Ising triangular-lattice fragment of five spins with a mode that stretches one bond and shortens another

With Pauli matrices X, Y, Z, and no cut-off on the quanta, whose energy is the unit,
H = h + a†a + gV(a + a†), g = 0.4,
h = X₁ + X₂ + X₃ + X₄ + X₅ − 0.25(Z₁Z₂ + Z₂Z₃ + Z₂Z₅ + Z₃Z₄ + Z₃Z₅),
V = −Z₂Z₃ + Z₂Z₅.
Enclose the lowest energy E.

Bounds are rounded outwards (lower ones down, upper ones up). Gaps come from the printed numbers.

h has the lowest level −5.0845. With |A|² = A†A, dropping |a + gV|² leaves h − 0.16V² ≥ −5.383, where
V² = 2 − 2Z₃Z₅.
The bound ignores the commutators
C = [h, V] = 2i(Y₂Z₃ + Z₂Y₃ − Y₂Z₅ − Z₂Y₅),
D = [V, C] = −8X₂ − 4(X₃ + X₅) + 8X₂Z₃Z₅,
C†C = 16 + 8(X₂X₃ + X₂X₅ − Y₃Y₅ − Z₃Z₅).

Eigenstates have ⟨[H, Va]⟩ = ⟨(C − V)a − gV²⟩ = 0. Adding cg times this and its adjoint turns the square into |a + g(1 − c)V − gcC|², and leaves h − g²[(1 + c²)V² − c(1 − c)D + c²C†C]. Its lowest level, a lower bound on E for any c, is at least −5.276 at c = 0.05, −5.210 at 0.1, −5.185 at 0.15, −5.199 at 0.2 and −5.253 at 0.25 (near the best of eleven values tried, 20 ms in all). For c = 0.15 the operator is
h − 0.1636V² + 0.0204D − 0.0036C†C = −0.3848 + X₁ + X₄ + 0.8368X₂ + 0.9184(X₃ + X₅) − 0.25(Z₁Z₂ + Z₂Z₃ + Z₂Z₅ + Z₃Z₄) − 0.0288(X₂X₃ + X₂X₅ − Y₃Y₅) + 0.106Z₃Z₅ + 0.1632X₂Z₃Z₅.

The adiabatic bound works with the coordinate q = (a + a†)/2 instead. The zero-point energy of an oscillator of frequency κ gives a†a ≥ (1 − κ²)q² − (1 − κ)/2, and what is left can be minimized at each q. The lowest level of h + 0.8qV is concave in q, so it lies above its chords, and its slope is at most 1.6 in size. At q = −1, −0.8, …, 1 it is at least −5.345, −5.25, −5.177, −5.126, −5.095, −5.085, −5.095, −5.126, −5.178, −5.252, −5.347. With κ = 0.7 the worst piece is −5.085 − 0.05q + 0.51q² − 0.15, at q ≈ 0.049, so E ≥ −5.237. A finer and wider grid gives −5.160 at κ = 0.85, and a coherent state at q = 0 gives E ≤ −5.084.

Ritz gives −5.1366 with 1 quantum, −5.14073 with 2 and −5.1411466 with 4. From below, E ≥ x if every 32×32 pivot Fₙ = h + n − x − (n + 1)g²VFₙ₊₁⁻¹V is positive, where a completed square shows Fₙ ≥ n/2 for large n. With that and Ritz at 15 quanta, E is in [−5.1411487, −5.1411486] (60 ms). Relative to the shift from h's level (≈ 0.0566) the gaps are 427% (square), 77% (commutator) and 33% (adiabatic).

uncertified means | h | V² | D | C†C
lowest level at c = 0 | −5.06 | 2.02 | 15.94 | 31.58
at c = 0.15 | −5.08 | 1.86 | 15.25 | 31.48
Ritz state, with ⟨a†a⟩ ≈ 0.016 | −5.03 | 1.79 | 14.50 | 31.40

As g varies, with the lower bounds on the left:
g | square | commutator (c) | adiabatic (κ) | E | coherent state
0.1 | −5.102 | −5.091 (0.15) | −5.090 (0.99) | [−5.088, −5.087] | −5.084
0.2 | −5.155 | −5.109 (0.15) | −5.105 (0.96) | [−5.098, −5.097] | −5.084
0.3 | −5.246 | −5.140 (0.15) | −5.125 (0.92) | [−5.116, −5.115] | −5.084
0.4 | −5.383 | −5.185 (0.15) | −5.160 (0.85) | [−5.142, −5.141] | −5.084
0.6 | −5.828 | −5.330 (0.15) | −5.285 (0.6) | [−5.232, −5.231] | −5.084
0.8 | −6.576 | −5.581 (0.15) | −5.598 (0.15) | [−5.451, −5.450] | −5.142